Ground-state bootstrap of a soft mode with two components

On the whole of ℝ², with ħ = 1, H = ½(p_x² + p_y²) + V and
  V = 0.5(x² + y²) + 0.25(x² + y²)².
Bound the ground energy E₀ on both sides.

Bounds, including derived ones, are rounded outwards (lower ones down, upper ones up). Widths, growth factors and percentages come from the printed numbers, and keep two significant digits.

Expanded, V = 0.25x⁴ + 0.5x²y² + 0.25y⁴ + 0.5x² + 0.5y². The ground state is invariant under y → −y, x → −x and (x, y) → (y, x). The partial derivatives of V are
  V_x = x³ + xy² + x
  V_y = x²y + y³ + y
Stationarity, ⟨[H, O]⟩ = 0, gives
  O = xp_x: ⟨p_x²⟩ = ⟨x⁴⟩ + ⟨x²y²⟩ + ⟨x²⟩
So E₀ = ⟨ε⟩, with ε = 0.75x⁴ + 1.5x²y² + 0.75y⁴ + x² + y².

Every state has ⟨O†O⟩ ≥ 0, and the ground state also has ⟨O†[H, O]⟩ ≥ 0, as O cannot lower its energy. For O = ∂_x + W, with a polynomial W, these are ⟨P⟩ ≥ 0 and ⟨N⟩ ≥ 0, where
  P = xV_x + W² − W_x, N = ½V_xx − 2WV_x + 0.5|∇W|², and likewise in the other variables.

From below:
  O = ∂_x + 1.3x: P₁ = x⁴ + x²y² + 2.69x² − 1.3
  O = ∂_y + 1.3y: P₂ = x²y² + y⁴ + 2.69y² − 1.3
  ε − 0.5P₁ − 0.5P₂ = 0.25x⁴ + 0.5x²y² + 0.25y⁴ − 0.345x² − 0.345y² + 1.3
This equals 1.176 + vᵀGv, where the positive pivots of G's Gaussian elimination show that it is a sum of squares:
  v = (x² + y², 1), G = [0.25, −0.1725; −0.1725, 0.124], pivots ≈ 0.25, 0.0050
Hence E₀ ≥ 1.176.

From above:
  O = ∂_x + 1.7x: N₃ = −3.4x⁴ − 3.4x²y² − 1.9x² + 0.5y² + 1.945
  O = ∂_y + 1.7y: N₄ = −3.4x²y² − 3.4y⁴ + 0.5x² − 1.9y² + 1.945
  −ε − 0.3N₃ − 0.3N₄ = 0.27x⁴ + 0.54x²y² + 0.27y⁴ − 0.58x² − 0.58y² − 1.167
This equals −1.486 + vᵀGv:
  v = (x² + y², 1), G = [0.27, −0.29; −0.29, 0.319], pivots ≈ 0.27, 0.0075
Hence E₀ ≤ 1.486.

From below:
  O = ∂_x + 1.2x + 0.22x³ + 0.22xy²: P₅ = 0.0484x⁶ + 0.0968x⁴y² + 0.0484x²y⁴ + 1.528x⁴ + 1.528x²y² + 1.78x² − 0.22y² − 1.2
  O = ∂_x + 1.2x + 0.22x³ + 0.22xy²: N₆ = −0.44x⁶ − 0.88x⁴y² − 0.44x²y⁴ − 2.6222x⁴ − 2.598x²y² + 0.0242y⁴ − 0.108x² + 0.764y² + 1.22
  O = ∂_y + 1.2y + 0.22x²y + 0.22y³: P₇ = 0.0484x⁴y² + 0.0968x²y⁴ + 0.0484y⁶ + 1.528x²y² + 1.528y⁴ − 0.22x² + 1.78y² − 1.2
  O = ∂_y + 1.2y + 0.22x²y + 0.22y³: N₈ = −0.44x⁴y² − 0.88x²y⁴ − 0.44y⁶ + 0.0242x⁴ − 2.598x²y² − 2.6222y⁴ + 0.764x² − 0.108y² + 1.22
  ε − 0.61P₅ − 0.07N₆ − 0.61P₇ − 0.07N₈ = 0.001276x⁶ + 0.003828x⁴y² + 0.003828x²y⁴ + 0.001276y⁶ − 0.00022x⁴ − 0.00044x²y² − 0.00022y⁴ + 0.00248x² + 0.00248y² + 1.2932
This equals 1.2932 + Σ vᵀGv:
  v = (x³, x), G = [0.001276, −0.00011; −0.00011, 0.00248], pivots ≈ 0.0013, 0.0025
  v = (y³, x²y, y), G = [0.001276, 0.001914, −0.00011; 0.001914, 0.003828, −0.00022; −0.00011, −0.00022, 0.00248], pivots ≈ 0.0013, 9.6×10⁻⁴, 0.0025
Hence E₀ ≥ 1.2932.

Give weight 1 to x and y and weight 2 to each momentum. Both conditions, for all O up to a total weight, and stationarity, for products of two such O, form a semidefinite program in the moments. Its least and greatest ⟨H⟩ bound E₀, and its duals are checked exactly. The width between the bounds is relative to the zero-point energy, E₀ − min V ≈ 1.30.

constraints | free moments | lower | upper | width | seconds
⟨V⟩ with position moments only | 3 | 0 | none | — | 0.01
weight 2, without ⟨O†[H, O]⟩ ≥ 0 | 3 | 1.18 | none | — | 0.02
weight 2 (8 operators) | 3 | 1.18 | 1.47 | 0.22 | 0.03
weight 3 (16 operators) | 6 | 1.29872 | 1.3085 | 0.0075 | 0.05
weight 4 (30 operators) | 10 | 1.29922015 | 1.299294 | 5.7×10⁻⁵ | 0.08
weight 5 (50 operators) | 15 | 1.29922021 | 1.29922023 | 1.5×10⁻⁸ | 0.1

Trial states give E₀ ≤ 1.3007 (Hartree product) and E₀ ≤ 1.29922022 (44 oscillator states a variable). The bootstrap's upper bound passes the first at weight 4.

With constraints left out at weight 4, each bound's distance from the opposite end of the best interval, [1.29922021, 1.29922022], grows by the factor in brackets:

restriction | lower | upper
no product of two momenta | 1.299208 (×170) | 1.299294 (×1.0)
no O above weight 2 mixes variables | 1.2971 (×30000) | 1.3052 (×81)
⟨O†O⟩ only without momenta | 1.06 (×3.4×10⁶) | 1.3084 (×120)
⟨O†[H, O]⟩ ≥ 0 only to weight 3, stationarity kept | 1.29872 (×7100) | 1.3085 (×130)
⟨O†O⟩ only to weight 3 | 1.29886 (×5100) | 1.3008 (×21)

The same constraints bound other means. The further columns are uncertified.

mean of | certified at weight 4 | a loose optimum at weight 2, without ⟨O†[H, O]⟩ ≥ 0 | Hartree product state
x² | [0.33322, 0.33337] | 0.38 | 0.33
x²y² | [0.10539, 0.10549] | 0.071 | 0.11
x⁴ | [0.31624, 0.31643] | 0.21 | 0.31
p_x² | [0.75502, 0.75512] | 0.66 | 0.76

The variance of x is at least 0.333, so the dipole sum rule makes its polarizability at least 4 × 0.333² ≥ 0.443. A Gaussian with variances 0.33 and 0.33 gives E₀ ≤ 1.30538, above the best upper bound by 0.47% of the zero-point energy. The harmonic approximation min V + ½Σω, with min V ≈ 0 and ω ≈ 1, 1, gives 1, which is provably too low.